Casimir inequalities for the spin-(½, 2, ½, 3/2) Heisenberg chain with bond pattern J, J, J′, J′

Each cell n ∈ ℤ has spins aₙ, bₙ, cₙ and dₙ of lengths ½, 2, ½ and 3/2 (ħ = 1), and

H = Σₙ [2 (aₙ·bₙ + bₙ·cₙ) + 3 (cₙ·dₙ + dₙ·aₙ₊₁)].

Bound the ground-state energy per cell, e, in exact rationals by adding angular momenta.

Bounds and percentage ranges are rounded outwards (lower ends down, upper ends up), but a fraction's decimal after ≈ is rounded to the nearest. The gap and percentages come from the printed bounds.

Averaged over n, let x = ⟨aₙ·bₙ + bₙ·cₙ⟩/2 and y = ⟨cₙ·dₙ + dₙ·aₙ₊₁⟩/2, so that e = 4x + 6y. A block here is two groups of spins, with one coupling inside each and one between them. The pairs in a group of total length A add up to [A(A + 1) − Σs(s + 1)]/2, and groups of lengths A ≥ B have a scalar product in [−B(A + 1), AB]. A block's lowest level, averaged over its images under the lattice's symmetries, is a linear inequality on the means, and a linear program combines these.

Single bonds give x ≥ −3/2 and y ≥ −5/4, so e ≥ −6 − 15/2 = −27/2 = −13.5.

Blocks of three spins:
- c₁·(b₁ + d₁) ≥ −½×(7/2 + 1), so x + y ≥ −9/4 (the last optimum had −11/4).
Then e = 4(x + y) + 2y ≥ −9 − 5/2 = −23/2 = −11.5. An optimal point is x = −1, y = −5/4. Such blocks of four, five or six gain nothing in x and y alone.

All two-group blocks of up to six among seven consecutive spins (ordered a₁, b₁, c₁, d₁, a₂, …), with 15 unknowns, stay at −23/2.

From above, take products of blocks in which two groups at full length are coupled to their least total spin. The projection theorem gives the moments, and a bond between blocks has their product. Periods of 1 and 2 cells were searched.
- Single spins, repeated every cell: point a₁, c₁ up and b₁, d₁ down. Then x = −1 and y = −3/4, so e ≤ −17/2 = −8.5.
- Pairs, repeated every cell: couple b₁ with a₁ to total spin 3/2, pointing up, so that ⟨a₁·b₁⟩ = −3/2, ⟨bᶻ₁⟩ = 9/5 and ⟨aᶻ₁⟩ = −3/10; couple d₁ with c₁ to total spin 1, pointing up, so that ⟨c₁·d₁⟩ = −5/4, ⟨dᶻ₁⟩ = 5/4 and ⟨cᶻ₁⟩ = −1/4. Then x = (−3/2 − 9/20)/2 = −39/40 and y = (−5/4 − 3/8)/2 = −13/16, so e ≤ −351/40 = −8.775.
- Up to five spins, repeated every cell: couple b₁ + d₁ (spin 7/2) with c₁ + a₂ (spin 1) to total spin 5/2, pointing up, so that, for example, ⟨b₁·c₁⟩ = −9/7, ⟨c₁·d₁⟩ = −27/28, ⟨bᶻ₁⟩ = 90/49, ⟨dᶻ₁⟩ = 135/98 and ⟨cᶻ₁⟩ = −5/14. Then x = (−225/343 − 9/7)/2 = −333/343 and y = −27/28, so e ≤ −6633/686 ≈ −9.6691.

Numerically, locally translation-invariant density matrices on 8 spins certify e ≥ −10.8868 (4 s for the best cluster tried), and a matrix-product state of bond dimension 32 certifies e ≤ −10.8843 (0.7 s). The gap between the rational bounds −23/2 and −6633/686 is 1.83, about 17% of |e| ≈ 10.8843. By the numerical bounds, the rational lower bound's own error is 33 to 34% of that gap.

The matrix-product state has x = −1.155 and y = −1.044 (uncertified). Its excess over −23/2 is the sum of each inequality's slack times its multiplier:

inequality | slack | multiplier | product
x + y ≥ −9/4 | 0.051 | 4 | 0.204
y ≥ −5/4 | 0.206 | 2 | 0.412

These products, from the rounded means, add up to 0.616.

With coupling J on the y bonds, e = 4x + 2Jy. The inequalities above give:

J | optimal x, y | e ≥
0 to 2 | −3/2, −3/4 | −6 − (3/2)J
2 to 8 | −1, −5/4 | −4 − (5/2)J